The ground-state spin of spins 2 on a doubly bridged pair of tetrahedra

All 8 sites have spin s = 2. H = Σ J Sᵢ·Sⱼ over 14 bonds:
J = 1 on 1–2, 1–3, 1–4, 2–3, 2–4, 3–4, 3–6, 4–5, 5–6, 5–7, 5–8, 6–7, 6–8, 7–8
Without diagonalizing, which total spin from 0 to 16 has the least energy E(S)? M is the total Sᶻ.

Bounds are rounded outwards (lower ones down, upper ones up). Differences and the percentage come from the printed bounds.

Lieb–Mattis fails on the loop 1–2–3–1, with its 3 antiferromagnetic bonds. A best collinear state turns 2, 3, 5, 7 down and frustrates 1–4, 2–3, 5–7, 6–8, for an energy −56 + 2×16 = −24 and |M| = 0.

S(A) sums the spins on the sites A, and a ⊗ b → c gives the sizes of two spins and of their sum. In a coupled state Sᵢ acts as gᵢS(A) (projection theorem), with g = 1 at first. Joining A to B adds the energy K times the product S(A)·S(B), where K = Σ J gᵢgⱼ over the bonds between them:
  Align S(3,5) to 4: g = 1/2.
  Align S(4,6) to 4: g = 1/2.
  S₇ with S₈, 2 ⊗ 2 → 0: product (0 − 6 − 6)/2 = −6, K = 1, energy −6.
  S₁ with S₂, 2 ⊗ 2 → 0: product (0 − 6 − 6)/2 = −6, K = 1, energy −6.
  S(3,5) with S(4,6), 4 ⊗ 4 → 0: product (0 − 20 − 20)/2 = −20, K = 4×1×(1/2)×(1/2) = 1, energy −20.
So min E ≤ −2×6 − 20 = −32, with S = 0. DMRG finds nothing lower, which leaves E(0) ≤ −32. Any sector with a lower bound above that is out.

Split H − 2M into solvable pieces, whose minima add up to a lower bound. M′ is a piece's own M:
  S₃·S₆ is least at 2 ⊗ 2 → 0: −6; likewise S₄·S₅
  0.5 S(1,2,3,4)² − 2M′ is least at spin 1: 0.5×2 − 2×1 = −1; likewise S(5,6,7,8)²
The pieces' fields total 2 on every site. Subtract the squares' s(s+1) terms, 24. The sum is −2×6 − 2×1 − 24 = −38, so at M = S, E(S) ≥ −38 + 2S. That reaches −32 at S = 3, and excludes S ≥ 4.

A moment bound minimizes ⟨H⟩ requiring only ⟨O†O⟩ ≥ 0 for spin polynomials O of a given degree (at degree 3, scalars and vectors on connected sites), and that S² acts as S(S+1) in the moments used. Optimality adds two facts about a sector's lowest state: ⟨[H, Sᵢ·Sⱼ×Sₖ]⟩ = 0, and ⟨[O, [H, O]]⟩ ≥ 0 for O = Σ c Sᵢ·Sⱼ. Certified bounds on E(S) (costs are for S = 0), with a dash where one wasn't run:
S | multiplets | degree 1 (7 moments, <0.1 s) ≥ | degree 2 (67, 0.1 s) ≥ | + optimality (67, 0.2 s) ≥ | + degree 3 (278, 0.9 s) ≥ | trial ≤
0 | 1085 | −36.001 | −32.001 | −32.001 | −32.001 | −32.000
1 | 3080 | −35.501 | −31.488 | −31.484 | −31.433 | −31.311
2 | 4600 | −34.501 | −30.467 | – | – | –
3 | 5460 | −33.001 | −28.931 | – | – | –
The spins not listed are already excluded.

Degree 1 removes none; degree 2 removes S = 1, 2 and 3. E(0) is enclosed to 0.001 (0.0031% of 32). So the ground state has S = 0, as the collinear state suggests. The lowest level of another spin lies between −31.433 + 32 = 0.567 and −31.311 + 32.001 = 0.69 higher.

Uncertified, symmetrized ⟨Sᵢ·Sⱼ⟩ at S = 0 in the last relaxation (trial state in brackets), for one bond of each symmetry class: −6.00 (−6.00) on 1–2, 0.00 (0.00) on 1–3, −5.00 (−5.00) on 3–4, −5.00 (−5.00) on 3–6.